³²P in the d5/2–s1/2–d3/2 shell model with a Gaussian force

³²P is modelled as seven protons and nine neutrons outside an inert ¹⁶O core, in the finite basis of the orbits 0d5/2, 1s1/2 and 0d3/2 at ε = 0, 0.9 and 5.1 MeV. They interact only through the force v exp(−r₁₂²/(0.6 b)²), for oscillator orbitals of length b, with v = −60, −60, 12 and 12 MeV in triplet-even, singlet-even, triplet-odd and singlet-odd states. Bound the ground-state energy E, the lowest of 20,564 levels.

Bounds are rounded outwards (lower ones down, upper ones up). Gaps come from the printed numbers, and each set of other percentages is rounded to sum to 100%, counting any unlisted rest.

Diagonal elements of the interaction V, in MeV:
d5/2–d5/2, J = 0…5: −1.99, −1.05, −0.47, −0.71, −0.23, −1.36
d5/2–s1/2, J = 2, 3: −0.43, −1.19 (T = 0) and −0.68, 0.09 (T = 1)
d5/2–d3/2, J = 1…4: −2.49, −1.13, −0.60, −1.36 (T = 0) and 0.15, −0.18, 0.06, −1.08 (T = 1)
s1/2–s1/2, J = 0, 1: −1.68, −1.68
s1/2–d3/2, J = 1, 2: −1.19, −0.68 (T = 0) and 0.09, −0.43 (T = 1)
d3/2–d3/2, J = 0…3: −1.27, −0.85, −0.27, −1.13
Between J = 0 pairs in d5/2, s1/2, d3/2, V ≈ [−1.99, −0.66, −1.75; −0.66, −1.68, −0.54; −1.75, −0.54, −1.27].

Average over all determinants of protons (d5/2)⁶ (s1/2)¹, neutrons (d5/2)⁶ (s1/2)² (d3/2)¹. Pair counts times means of the unrounded V, isospin 0 then 1, are 21·(−1.1006) + 45·(−0.4263) for d5/2–d5/2, 9·(−0.8729) + 27·(−0.2342) for d5/2–s1/2, 3·(−1.2328) + 9·(−0.4065) for d5/2–d3/2, 1.5·(−1.6831) + 1.5·(−1.6831) for s1/2–s1/2 and 0.5·(−0.8729) + 2.5·(−0.2342) for s1/2–d3/2. With Σε = 7.8, this centroid gives E ≤ −62.10.

H is the sum over 120 pairs of V + (ε₁ + ε₂)/15, whose lowest eigenvalues, with their (J, T), are at least −3.543 (0, 1), −3.529 (1, 0), −1.840 (3, 0), −1.721 (2, 1), −1.637 (2, 0) and −1.508 (1, 0). So E ≥ 120·(−3.543) ≥ −425.16. By Yang's bound one pair state holds at most 16·10/(2·24) = 10/3 pairs, so filling the multiplets gives E ≥ 10·(−3.543) + 10·(−3.529) + (70/3)·(−1.840) + 50·(−1.721) + (50/3)·(−1.637) + 10·(−1.508) ≥ −242.07.

Minimizing ⟨H⟩ over two-body density matrices that obey necessary conditions gives a lower bound. Coupled to good angular momentum, the matrix has 63 entries, with ⟨T²⟩ ≥ 2. D, Q and G require ⟨O†O⟩ ≥ 0 for O = aa, a†a† and a†a, and T1 and T2 require ⟨O†O + OO†⟩ ≥ 0 for a†a†a† and a†a†a, in blocks labelled by the rank and isospin of O. Where a row's optimum clearly violates a block not yet imposed, one is named. The last row gives up isospin averaging, to fix exactly Z = 7 valence protons.
conditions | blocks, largest size | E ≥ | gap | violated eigenvalue | time
D | 10, 5 | −425.15 | 15219% | G(1, 0): −11 | 30 ms
DQ | 20, 5 | −133.09 | 2895% | G(1, 0): −3.0 | 50 ms
DG | 22, 8 | −70.90 | 271% | Q(0, 1): −0.11 | 80 ms
DQG | 32, 8 | −69.80 | 225% | T2(3/2, 1/2): −0.11 | 90 ms
+T1 | 45, 22 | −69.52 | 213% | T2(3/2, 1/2): −0.066 | 0.2 s
+T2 | 60, 66 | −68.44 | 168% | – | 1 s
+sharp Z | 64, 130 | −66.87 | 101% | – | 14 s
From above, Hartree–Fock (0.2 s) gives −62.71 and diagonalization (20,564 states, 4 s) gives −64.47. So −66.87 ≤ E ≤ −64.47 MeV, with the lower bound from the +sharp Z row, whose own certificate isn't printed. Gaps to that upper bound are shares of 2.37 MeV, the trial state's gain below the centroid.

In the trial state, the DQG certificate's squares make up its gap of 5.33 MeV (G 81%, Q 17%, D 2%). Of its 12 G blocks, these matter most. Listed, from unrounded values, are the lowest eigenvalue at the DQ optimum, the MeV lost if the block is dropped, its squares' value in the trial state, and the main transitions in its leading square.
block | eigenvalue | loss | value | transitions
(1, 0) | −3.00 | 7.8 | 1.02 | 61% d3/2→d5/2, 25% d5/2→d5/2, 8% s1/2→s1/2
(1, 1) | −0.67 | 1.7 | 1.08 | 58% d3/2→d5/2, 19% d5/2→d5/2, 13% s1/2→s1/2
(2, 0) | −2.11 | 1.5 | 0.72 | 41% d3/2→d5/2, 40% d3/2→s1/2, 8% d3/2→d3/2
(3, 0) | −3.00 | 1.2 | 1.10 | 44% d5/2→d5/2, 34% d3/2→d5/2, 20% d3/2→d3/2
(4, 0) | −2.11 | 0.11 | 0.14 | 88% d3/2→d5/2, 11% d5/2→d3/2
(2, 1) | −0.46 | 0.071 | 0.25 | 29% s1/2→d5/2, 24% d3/2→s1/2, 22% d3/2→d5/2

The orbits' occupations (uncertified), and the number of pairs in the fullest J = 0 isotriplet, with I the total spin:
optimum | d5/2 | s1/2 | d3/2 | pairs | ⟨I²⟩
DQ | 8.98 | 3.02 | 4.00 | 28.77 | −253.1
DQG | 10.93 | 3.50 | 1.57 | 3.31 | 0.04
+T1 | 10.81 | 3.54 | 1.65 | 3.15 | 0.04
+T2 | 11.07 | 3.69 | 1.24 | 3.15 | 0.8
Hartree–Fock | 11.24 | 3.66 | 1.10 | 2.62 | 11.6
diagonalization | 11.28 | 3.31 | 1.41 | 2.79 | 6.0

Neighbouring nuclei, with the same H, have these two lower bounds and upper bound:
nucleus | DQG | +T2, proton number fixed exactly | E ≤
³⁰P | −60.36 | −57.93 | −55.59
³¹P | −65.40 | −63.12 | −61.41
³²P | −69.80 | −66.87 | −64.47
³³P | −73.26 | −70.25 | −68.91
³⁴P | −75.53 | −72.10 | −71.17
Removing a neutron from ³²P changes E by 1.35 to 5.46 MeV. E(³¹P) + E(³³P) − 2E(³²P) is between −4.43 and 3.42, which leaves its sign open.